9 + 2 unequal charges on the sphere S² with the Coulomb repulsion 1/r

11 classical particles lie on the unit sphere in ℝ³: 9 of kind A with charge q = 1 and 2 of kind B with charge q = 3. A pair at chord distance r has the energy qq′ times 1/r. Enclose the lowest total energy E₀.

Bounds are rounded outwards (lower ones down, upper ones up). Unless stated otherwise, gaps come from the printed bounds.

With t = x·y = 1 − r²/2, two unit charges have f(t) = 1/(2 − 2t)^(1/2). The zonal polynomials of S² are P₁ = t, P₂ = (3t² − 1)/2, P₃ = (5t³ − 3t)/2, P₄ = (35t⁴ − 30t² + 3)/8, … By the addition theorem, Σ_ij z_i z_j P_k(t_ij) ≥ 0 for any weights z.

First take z = q. Then any h = Σ c_k P_k ≤ f with c₁, c₂, … ≥ 0 gives E₀ ≥ [225c₀ − 27h(1)]/2, as Σq = 15 and Σq² = 27. That is the Delsarte–Yudin problem for M = 25/3 ≈ 8.333 equal particles. If their low multipoles vanished, a particle's partners would have Σ t^j = M⟨t^j⟩ − 1, with the uniform average ⟨t^j⟩, that is −1, 1.7778, −1, 0.6667, … The best h of degree m touches f at the nodes t of their Gauss or Radau rule, with weights w, and proves 13.5 Σ w f. The table uses the unrounded t and w.
m | t (w) | f(t) | lower bound
1 | −3/22 (7.33) | 0.6633 | 65.66
2 | −1 (1.69), 0.123 (5.64) | 0.5000, 0.7550 | 68.91
3 | −0.713 (2.95), 0.252 (4.38) | 0.5402, 0.8174 | 69.88

A single h touches f at the same t for all pairs, whatever their charges. Instead give pairs of the kinds a and b their own h_ab = c_ab + Σ G_k[a, b] P_k ≤ f. If the matrices G_k are positive semidefinite, each multipole term T_k = ½ Σ_ij q_i q_j G_k[a_i, a_j] P_k(t_ij) is nonnegative, and E is a constant plus Σ_pairs qq′(f − h_ab) + Σ T_k. A certificate of degree 4, checked in interval arithmetic, is
h_AA = 0.84089 + 0.5539 P₁ + 0.3185 P₂ + 0.15 P₃ + 0.0445 P₄
h_AB = 0.79679 + 0.4384 P₁ + 0.1831 P₂ + 0.0476 P₃ − 0.0005 P₄
h_BB = 0.75679 + 0.347 P₁ + 0.1053 P₂ + 0.0152 P₃ + 0.0001 P₄
The G_k pass an exact positivity test, with determinants 8.7×10⁻⁶, 1.2×10⁻⁵, 1.4×10⁻⁵, 4.2×10⁻⁶. The constant is qq′c_ab for each pair, less ½q² Σ_k G_k[a, a] for each particle:
E₀ ≥ 36 × 0.84089 + 54 × 0.79679 + 9 × 0.75679 − 4.5 × 1.0669 − 9 × 0.4676 = 71.10036.

Semidefinite programs give the best certificates. The middle columns are the dual optimum's nearest shell with at least 0.05 partners, as t (partners), and are uncertified.
degree | A around A | A around B | B around B | lower bound | seconds
1 | −0.019 (8) | −0.174 (9) | −0.353 (1) | 65.92 | 0.08
2 | 0.291 (6.22) | 0.055 (6.77) | −0.249 (1) | 69.43 | 0.1
4 | 0.523 (3.73) | 0.19 (5.63) | −0.26 (0.76) | 71.112 | 0.2
5 | 0.526 (3.33) | 0.232 (5.84) | −0.827 (1) | 71.2032 | 0.2
9 | 0.527 (3.3) | 0.233 (5.83) | −0.825 (1) | 71.2061 | 0.4
16 | 0.527 (3.3) | 0.233 (5.83) | −0.824 (1) | 71.2063 | 0.7

The best of 800 numerical descents (point group C2) has its nearest pairs in these ranges (up to four in a row).
pairs | t (partners) | energy of all such pairs
A around A | 0.6 to 0.53 (2.44), 0.41 to 0.36 (0.89), −0.09 (0.44), −0.26 to −0.35 (1.33) | 27.4861
A around B | 0.29 to 0.22 (4), 0.16 (1), 0.07 (1), −0.44 (1) | 39.1016
B around B | −0.84 (1) | 4.6917
So 71.2063 ≤ E₀ ≤ 71.2794. Relative to the correlation energy (the 27.72 saved over random positions), the gap is 5.0% with a single h of degree 3, and with matrices 19% at degree 1, 6.7% at 2, 0.60% at 4, 0.27% at 5, 0.26% at 9 and 0.26% at 16.

From unrounded values, the last gap comes from f − h on AA pairs (26%), f − h on AB pairs (24%), T₄ (19%), T₃ (13%) and other terms, each no larger (18% in all). In the degree-16 certificate, the top eigenvectors of G₁, G₂, …, times the charges, weight a B 2.34, 1.65, 0.84, −0.15, −1.35 times as much as an A, against the charge ratio 3.